Thermal correlation of the spin-½ Heisenberg ferromagnet in a field on the star (3.12.12) lattice at T = 8

The infinite star (3.12.12) lattice has sites A to F in each cell (x,y). The bonds are A–B, A–C, A–F(0,−1), B–C, B–E(−1,0), C–D, D–E, D–F, E–F and their translates, where a bare letter means cell 0. Each site has Pauli matrices σ = (X, Y, Z), and H is the sum of −σᵢ·σⱼ over bonds and −2 Zᵢ over sites. Bound ⟨Z₁Z₂⟩, where spin 1 is on A and spin 2 is on B, in any equilibrium state at temperature T = 8 that has all of H's symmetries.

Bounds are rounded outwards (lower ones down, upper ones up), unless marked "about". Gaps come from the printed numbers.

In equilibrium no local operator a can lower the free energy, which gives the energy–entropy balance ⟨a†[H,a]⟩/T ≥ ⟨a†a⟩ ln(⟨a†a⟩/⟨aa†⟩). The right side is convex, and so at least its tangent (1 + t)⟨a†a⟩ − c⟨aa†⟩ whenever c ≥ eᵗ.

Number the nearby sites 3 = C, 4 = F(0,−1), 5 = E(−1,0). Then [H, X₁] = 2iZ₁Y₂ − 2iY₁Z₂ + 2iZ₁Y₃ − 2iY₁Z₃ + 2iZ₁Y₄ − 2iY₁Z₄ − 4iY₁ and [H, Z₁] = 2iY₁X₂ − 2iX₁Y₂ + 2iY₁X₃ − 2iX₁Y₃ + 2iY₁X₄ − 2iX₁Y₄, and so on. Symmetry, with complex conjugation, reduces the averages needed below to m₁ = ⟨Z₁Z₂⟩, m₂ = ⟨Z₁⟩, m₃ = ⟨X₁X₂⟩, m₄ = ⟨X₁X₄⟩, m₅ = ⟨Z₁Z₄⟩, m₆ = ⟨Z₁Z₂Z₃⟩, m₇ = ⟨Z₁Z₂Z₄⟩, m₈ = ⟨Z₂Z₄⟩, m₉ = ⟨X₂X₄⟩, m₁₀ = ⟨X₁X₂Z₃⟩ and m₁₁ = ⟨X₁Z₂X₄⟩. Each inequality is scaled to whole numbers.

For a lower bound:
a = X₂ + iY₂ + Z₁X₂ + iZ₁Y₂ has ⟨a†a⟩ = 4 − 4m₁, ⟨aa†⟩ = 4 + 4m₁ + 8m₂ and ⟨a†[H,a]⟩ = −24 + 24m₁ − 16m₂ + 32m₃ + 16m₄ + 8m₅ + 8m₆ + 8m₇ − 8m₈, and with t = 0, c = 1 gives −3 + 11m₁ + 6m₂ + 4m₃ + 2m₄ + m₅ + m₆ + m₇ − m₈ ≥ 0.
a = X₂ − iY₂ − Z₁X₂ + iZ₁Y₂ has ⟨a†a⟩ = 4 − 4m₁, ⟨aa†⟩ = 4 + 4m₁ − 8m₂ and ⟨a†[H,a]⟩ = 8 − 8m₁ + 16m₂ + 32m₃ + 16m₄ + 8m₅ − 8m₆ − 8m₇ − 8m₈, and with t = 1, c = 11/4 gives 4 + 18m₁ − 20m₂ + 4m₃ + 2m₄ + m₅ − m₆ − m₇ − m₈ ≥ 0.
a = X₂ + X₁ + iY₁Z₂ + iZ₁Y₂ has ⟨a†a⟩ = 4 − 4m₁ + 8m₃, ⟨aa†⟩ = 4 + 4m₁ and ⟨a†[H,a]⟩ = 32m₃ + 16m₄ + 8m₅ − 8m₈ + 16m₉, and with t = 1, c = 11/4 gives 3 + 19m₁ − 12m₃ + 2m₄ + m₅ − m₈ + 2m₉ ≥ 0.
The positive operator (1 − X₁X₄)(1 − Y₁Y₄) gives 1 − 2m₄ − m₅ ≥ 0.
Added with weights 7, 2, 3, 12, these make 8 + 170m₁ + 2m₂ + 5m₆ + 5m₇ − 12m₈ + 6m₉ ≥ 0. As no m exceeds 1 in size, m₁ ≥ −19/85, about −0.224.

For an upper bound:
a = X₂ + iY₂ − Z₁X₂ − iZ₁Y₂ has ⟨a†a⟩ = 4 + 4m₁ − 8m₂, ⟨aa†⟩ = 4 − 4m₁ and ⟨a†[H,a]⟩ = −8 + 8m₁ + 16m₃ + 16m₄ + 8m₅ − 8m₆ − 8m₇ + 8m₈ − 16m₁₀ − 16m₁₁, and with t = 1/4, c = 9/7 gives −6 − 64m₁ + 70m₂ + 14m₃ + 14m₄ + 7m₅ − 7m₆ − 7m₇ + 7m₈ − 14m₁₀ − 14m₁₁ ≥ 0.
a = X₂ + X₁Z₂ − iY₁ − iZ₁Y₂ has ⟨a†a⟩ = 4 + 4m₁, ⟨aa†⟩ = 4 − 4m₁ and ⟨a†[H,a]⟩ = 8 + 24m₁ + 16m₂ + 16m₃ + 16m₄ + 8m₅ + 8m₈, and with t = 1, c = 11/4 gives 4 − 16m₁ + 2m₂ + 2m₃ + 2m₄ + m₅ + m₈ ≥ 0.
a = X₂ − iY₂ + Z₁X₂ − iZ₁Y₂ has ⟨a†a⟩ = 4 + 4m₁ + 8m₂, ⟨aa†⟩ = 4 − 4m₁ and ⟨a†[H,a]⟩ = 24 + 40m₁ + 64m₂ + 16m₃ + 16m₄ + 8m₅ + 8m₆ + 8m₇ + 8m₈ + 16m₁₀ + 16m₁₁, and with t = 3/2, c = 9/2 gives 11 − 23m₁ − 12m₂ + 2m₃ + 2m₄ + m₅ + m₆ + m₇ + m₈ + 2m₁₀ + 2m₁₁ ≥ 0.
a = X₂ − X₁ + iY₁Z₂ − iZ₁Y₂ has ⟨a†a⟩ = 4 + 4m₁, ⟨aa†⟩ = 4 − 4m₁ − 8m₃ and ⟨a†[H,a]⟩ = 16 + 32m₁ + 32m₂ + 16m₃ + 16m₄ + 8m₅ + 8m₈, and with t = 3/2, c = 9/2 gives 10 − 24m₁ + 4m₂ − 34m₃ + 2m₄ + m₅ + m₈ ≥ 0.
The positive operator (1 − X₁X₄)(1 − Y₁Y₄) gives 1 − 2m₄ − m₅ ≥ 0.
Added with weights 1, 5, 7, 1, 20, these make 121 − 329m₁ + 4m₃ + 20m₈ ≥ 0. As no m exceeds 1 in size, m₁ ≤ 145/329, about 0.441.

Imposing this for every a on k connected sites, at 12 equally spaced t up to ±1.1, with stationarity and positive density matrices on k + 1 sites, is a semidefinite program. Gaps are relative to the last interval's midpoint, 0.212.
k | shapes of k sites | unknown averages | m₁ ≥ | m₁ ≤ | gap | time
1 | 1 | 5 | −0.753 | 1.000 | 827% | 0.1 s
2 | 2 | 13 | 0.094 | 0.325 | 109% | 0.3 s
3 | 2 | 69 | 0.158 | 0.265 | 50% | 3 s

At k = 3, the range is [−0.334, 1.000] without the balance inequalities, [0.137, 0.707] with only the negative t, [0.084, 0.269] with only the positive t, and [0.152, 0.279] with four t up to ±0.9. Leaving out stationarity changes neither end by as much as 0.001. At other temperatures, with the t spaced to suit, it is [0.032, 0.040] at T = 32, [0.068, 0.098] at T = 16, [0.404, 0.631] at T = 4 and [0.773, 0.934] at T = 2.